Symmetry sectors of spinless fermions on the complete graph of five sites

The bonds ⟨ij⟩ are 1–2, 1–3, 1–4, 1–5, 2–3, 2–4, 2–5, 3–4, 3–5, 4–5. N fermions have H = Σ [V nᵢnⱼ − t(cᵢ†cⱼ + cⱼ†cᵢ)]. Enclose the lowest eigenvalue E₀, and find its symmetry, for
  (a) N = 3; t = 1; V = −4
  (b) N = 3; t = 1; V = 6
  (c) N = 3; t = 1; V = −1

(a) Label each site by its occupation, and order the creation operators by site. A symmetry relabels them, and reordering gives a sign. Split the 10 states by their signs under the site swap (1 2)(3 4) and the site swap (1 3)(2 4). In a sector, the amplitudes of a few configurations fix the rest, and each row below gives Hψ at one of them.

Sector (+ +), on 11100: one level, −9.

Sector (+ −), on 11100, 10101, 10011: [[−13, 1, −1], [2, −12, −2], [−2, −2, −12]]. Its characteristic polynomial is x³ + 37x² + 448x + 1764 = (x + 9)(x + 14)². The lowest root is −14.

Sector (− +), on 11100, 11001, 10011: [[−13, −1, 1], [−2, −12, −2], [2, −2, −12]]. Its polynomial is that of (+ −).

Sector (− −), on 11100, 11001, 10101: [[−13, −1, 1], [−2, −12, −2], [2, −2, −12]]. Its polynomial is that of (+ −).

So E₀ = −14, in sectors (+ −), (− +) and (− −). Every level of the other sector is at least 5.00 higher. A bound from the fully symmetric sector alone would have been false.

(b) Split the 10 states by their signs under the site swap (1 2)(3 4) and the site swap (1 3)(2 4).

Sector (+ +), on 11100: one level, 21.

Sector (+ −), on 11100, 10101, 10011: [[17, 1, −1], [2, 18, −2], [−2, −2, 18]]. Its polynomial is x³ − 53x² + 928x − 5376 = (x − 21)(x − 16)². The lowest root is 16.

Sector (− +), on 11100, 11001, 10011: [[17, −1, 1], [−2, 18, −2], [2, −2, 18]]. Its polynomial is that of (+ −).

Sector (− −), on 11100, 11001, 10101: [[17, −1, 1], [−2, 18, −2], [2, −2, 18]]. Its polynomial is that of (+ −).

So E₀ = 16, in sectors (+ −), (− +) and (− −). Every level of the other sector is at least 5.00 higher. A bound from the fully symmetric sector alone would have been false.

(c) Split the 10 states by their signs under the site swap (1 2)(3 4) and the site swap (1 3)(2 4).

Sector (+ +), on 11100: one level, 0.

Sector (+ −), on 11100, 10101, 10011: [[−4, 1, −1], [2, −3, −2], [−2, −2, −3]]. Its polynomial is x³ + 10x² + 25x = x(x + 5)². The lowest root is −5.

Sector (− +), on 11100, 11001, 10011: [[−4, −1, 1], [−2, −3, −2], [2, −2, −3]]. Its polynomial is that of (+ −).

Sector (− −), on 11100, 11001, 10101: [[−4, −1, 1], [−2, −3, −2], [2, −2, −3]]. Its polynomial is that of (+ −).

So E₀ = −5, in sectors (+ −), (− +) and (− −). Every level of the other sector is at least 5.00 higher. A bound from the fully symmetric sector alone would have been false.